Exactly solvable pieces for the spin-1/2 Heisenberg model on the bond-decorated Union Jack lattice, J = (1, 1, 1)

Spins 1/2 sit on the infinite Union Jack lattice with an extra site on every bond. Its 2D cell has eight sites (A, B, C1, C2, D1 to D4), and C1(−1,0) is C1 shifted by (−1,0) cells. Each cell's twelve bonds form three symmetry classes:
class 1, J₁ = 1: A–C1, A–C1(−1,0), A–C2, A–C2(0,1) (making a connected net)
class 2, J₂ = 1: A–D1, A–D2, A–D3, A–D4(−1,−1) (making four-arm stars)
class 3, J₃ = 1: B–D1, B–D2(0,1), B–D3(1,0), B–D4 (making four-arm stars)
H = Σ J Sᵢ·Sⱼ counts each bond once, with ħ = 1. Bound the ground-state energy per site, e.

Decimal bounds are rounded outwards (lower ones down, upper ones up). Gaps and percentages come from the printed numbers.

Let cₖ be the mean of ⟨S·S⟩ over class k. The classes have 1/2, 1/2 and 1/2 bonds per site, so e = (1/2)c₁ + (1/2)c₂ + (1/2)c₃. An operator inequality on a small piece, averaged over its symmetry copies, constrains c₁, c₂ and c₃ in any state. Minimizing e under such constraints gives a lower bound. A piece's sites are numbered as listed, and a sum of spins shares its letter with its quantum number.

Single bonds allow −3/4 ≤ c₁, c₂, c₃ ≤ 1/4, so e ≥ −9/8, with the optimum c = (−3/4, −3/4, −3/4).

Stars.
(a) On the four-arm star {B, D1, D4, D2(0,1), D3(1,0)}, K = S₂+S₃+S₄+S₅ and T = S₁+K give S₁·K = (1/2)T(T+1) − (1/2)K(K+1) − 3/8, with minimum −3/2 at (K, T) = (2, 3/2) (next −1 at (1, 1/2), then 0 at (0, 1/2)). Its four bonds of class 3 give 4c₃ ≥ −3/2, which the last optimum's −3 violates.
(b) On the eight-arm star {A, C1, C2, D1, D2, D3, C1(−1,0), C2(0,1), D4(−1,−1)}, K = S₂+…+S₉ and T = S₁+K give S₁·K = (1/2)T(T+1) − (1/2)K(K+1) − 3/8, with minimum −5/2 at (K, T) = (4, 7/2) (next −2 at (3, 5/2), then −3/2 at (2, 3/2)). Its bonds 1–2, 1–3, 1–7, 1–8 (class 1) and 1–4, 1–5, 1–6, 1–9 (class 2) give 4c₁ + 4c₂ ≥ −5/2, which the last optimum's −6 violates.
By (a) and (b), e = (1/8)(4c₃) + (1/8)(4c₁ + 4c₂) ≥ −3/16 − 5/16 = −1/2, now at c = (−1/4, −3/8, −3/8).

Trial states give upper bounds.
Put C1, C2, D1, D2, D3 and D4 down and A and B up in every cell. Then 4 of 4, 4 of 4 and 4 of 4 bonds are antiparallel, so c = (−1/4, −1/4, −1/4) and e ≤ −3/8 = −0.375.
On each antiparallel bond, with i up and j down, now apply exp(−2iθ SˣᵢSʸⱼ), and write s = sin θ, u = cos θ. These gates commute, and a partner of spin S shortens a site's mean spin by u^(2S). Summing 2S over a site's partners gives m = 8 (A), 4 (B) and 2 (C1, C2, D1, D2, D3, D4). With g = uᵐ⁻¹, a gated bond's ⟨S·S⟩ is multiplied by gᵢgⱼ + s(gᵢ + gⱼ):
  c₁ = −(1/4)u⁸ − (1/4)su − (1/4)su⁷
  c₂ = −(1/4)u⁸ − (1/4)su − (1/4)su⁷
  c₃ = −(1/4)u⁴ − (1/4)su − (1/4)su³
At s = 0.25, c ≈ (−0.30350, −0.30350, −0.33698) and e ≤ −0.4719.

Each row keeps the pieces above it, except in the last column. Gaps run from the exact fractions above to the −0.4719 of the gated state, relative to its magnitude.
pieces added | inequalities kept for these pieces (the strongest for each left side) | e ≥ | gap | e ≥ from these and single bonds
single bonds | 6 | −1.1250 | 138% | −1.1250
stars | 9 | −0.5000 | 6.0% | −0.5000
Of the inequalities kept in all rows together, seven aren't printed above, as no bound in the table needs them.

So −0.5000 ≤ e ≤ −0.4719. The gated state leaves slack 0.1521 in (a) and 0.0720 in (b). Multiplied by 1/8 and 1/8, that is 68% and 32% of the gap of 0.0281. With e ≤ −0.4719, the inequalities above force c₁ ≤ 0.182; c₂ ≤ 0.182; −0.375 ≤ c₃ ≤ −0.318. Separable pairs have c₃ ≥ −1/4, so there are entangled bonds in class 3.

Varying J₂ alone also uses:
  4c₁ ≥ −3/2, from equal weights on the four-arm star {A, C1, C2, C1(−1,0), C2(0,1)}
  4c₂ ≥ −3/2, from equal weights on the four-arm star {A, D1, D2, D3, D4(−1,−1)}
The bound is then a broken line:
J₂ | optimal c | e ≥
0 to 1 | (−3/8, −1/4, −3/8) | −3/8 − (1/8)J₂
1 to 2 | (−1/4, −3/8, −3/8) | −5/16 − (3/16)J₂